Bound states of a network with six attractive vertices and three leads

The wires are AB, AL, BC, DF, EM, HJ, IL, JK, KM of length 1; FG, GH of length 2; AD, BE, GI of length 3. Half-infinite leads start at H, K and M. A continuous ψ has the energy ∫ψ′² + Σαψ(vertex)², with α = −3 at D, J and L; α = −2 at A, E and F; α = 0 at C and M; α = 2 at B, G, H, I and K. Count the levels λ = −κ² below the continuum, and bound them.

Bounds on λ and κ are rounded outwards (lower ones down, upper ones up), and for the supersolution κ coth κℓ is rounded down and κ/sinh κℓ up. Percentages and factors come from the printed bounds, and are rounded up.

For given vertex values, named after the vertices, the least energy is approached with ψ linear on the wires and nearly constant on the leads:

A²/3 + 13B²/3 + C² − 5D²/3 − 2E²/3 − F²/2 + 10G²/3 + 7H²/2 + 10I²/3 − J² + 4K² − L² + 2M² − 2AB − 2AD/3 − 2AL − 2BC − 2BE/3 − 2DF − 2EM − FG − GH − 2GI/3 − 2HJ − 2IL − 2JK − 2KM
= (C − B)² + (10/3)(B − 3A/10 − E/10)² − (5/3)(D + A/5 + 3F/5)² − (7/10)(E + A/7 + 10M/7)² + (1/10)(F + 2A − 5G)² + (7/2)(H − G/7 − 2J/7)² + (10/3)(I − G/10 − 3L/10)² − (9/7)(J + G/9 + 7K/9)² + (43/9)(K + G/43 − 9M/43)² − (13/10)(L + 10A/13 + G/13)² + (44/91)(A + 49G/22 + 13M/44)² − (780/473)(G + 93M/520)² + (3359/1040)M².

With five negative squares, there are exactly five negative levels.

Cutting every wire at its midpoint lowers all levels, and forcing ψ = 0 at a vertex's neighbours raises the lowest. Either way, each attractive vertex is left at the centre of a star, whose κ solves one equation.

vertex | cut star | pinned star
A | κ[2 tanh(κ/2) + tanh(3κ/2)] = 2, κ ≤ 1.059 | unbound: Σ1/ℓ = 7/3 ≥ 2
D | κ[tanh(κ/2) + tanh(3κ/2)] = 3, κ ≤ 1.767 | κ[coth(κ) + coth(3κ)] = 3, κ ≥ 1.41
E | κ[tanh(κ/2) + tanh(3κ/2)] = 2, κ ≤ 1.304 | κ[coth(κ) + coth(3κ)] = 2, κ ≥ 0.787
F | κ[tanh(κ/2) + tanh(κ)] = 2, κ ≤ 1.362 | κ[coth(κ) + coth(2κ)] = 2, κ ≥ 0.742
J, L | κ[2 tanh(κ/2)] = 3, κ ≤ 1.981 | κ[2 coth(κ)] = 3, κ ≥ 1.28

So −3.93 ≤ λ₁ ≤ −1.98.

For given vertex values, the least energy plus κ²∫ψ² is a quadratic form. Its matrix Q has the diagonal α + κ×(leads) + Σκ coth κℓ and the off-diagonals −κ/sinh κℓ. At κ = 1.61, (κ coth κℓ, κ/sinh κℓ) is (1.744, 0.671) for ℓ = 1; (1.615, 0.129) for ℓ = 2; (1.610, 0.026) for ℓ = 3. Rounded down and applied to (2, 1, 1, 20, 1, 10, 1, 1, 1, 3, 1, 5, 1), Q gives

A: 3.098×2 − 0.671×(1 + 5) − 0.026×20 = 1.65
B: 7.098×1 − 0.671×(2 + 1) − 0.026×1 = 5.059
C: 1.744×1 − 0.671×1 = 1.073
D: 0.354×20 − 0.026×2 − 0.671×10 = 0.318
E: 1.354×1 − 0.026×1 − 0.671×1 = 0.657
F: 1.359×10 − 0.671×20 − 0.129×1 = 0.041
G: 6.840×1 − 0.129×(10 + 1) − 0.026×1 = 5.395
H: 6.969×1 − 0.129×1 − 0.671×3 = 4.827
I: 5.354×1 − 0.026×1 − 0.671×5 = 1.973
J: 0.488×3 − 0.671×(1 + 1) = 0.122
K: 7.098×1 − 0.671×(3 + 1) = 4.414
L: 0.488×5 − 0.671×(2 + 1) = 0.427
M: 5.098×1 − 0.671×(1 + 1) = 3.756

Such a positive vector with no negative row (a supersolution) makes Q positive semidefinite, so λ₁ ≥ −2.5921. In general Q has one negative pivot for each level below −κ². Take the pivots from A to M.

At κ = 1.602 they are 3.08, 6.93, 1.67, 0.340, 1.34, 0.011, 5.33, 6.94, 5.34, 0.410, 5.97, 0.225, 4.66, and at 1.601 the negative one is G's −6.3, so −2.5665 ≤ λ₁ ≤ −2.5632.
At κ = 1.482 they are 2.77, 6.59, 1.57, 0.125, 1.13, −2.89, 6.47, 6.61, 5.13, 0.210, 4.37, 0.0012, 4.21, and at 1.481 the negative ones are F's −3.0 and L's −0.00082, so −2.1964 ≤ λ₂ ≤ −2.1933.
At κ = 1.404 they are 2.57, 6.36, 1.50, −0.012, 0.989, 46.6, 6.23, 6.40, 4.99, 0.084, 0.185, −0.156, 1.12, and at 1.403 the negative ones are D's −0.014, L's −0.16 and M's −5.9, so −1.9713 ≤ λ₃ ≤ −1.9684.
At κ = 0.94 they are 1.50, 5.00, 1.13, −0.784, 0.222, 1.22, 4.85, 5.19, 4.22, −0.588, 6.77, −1.18, 0.011, and at 0.939 the negative ones are D's −0.79, J's −0.59, L's −1.2 and M's −0.017, so −0.8836 ≤ λ₄ ≤ −0.8817.
At κ = 0.131 they are 0.362, 1.61, 0.389, −3.22, −0.746, −0.146, 5.04, 3.60, 3.33, −1.26, 4.93, 0.015, 1.39, and at 0.13 the negative ones are D's −3.2, E's −0.75, F's −0.15, J's −1.3 and L's −0.00027, so −0.01717 ≤ λ₅ ≤ −0.01690.

Against those upper bounds, κ² of the deepest cut stars overstates the binding energies by at most 54%, 79%, 59%, a factor of 2.2 and a factor of 101, and the supersolution, with κ set just above the numerical ground state's, overstates the first by at most 1.2%.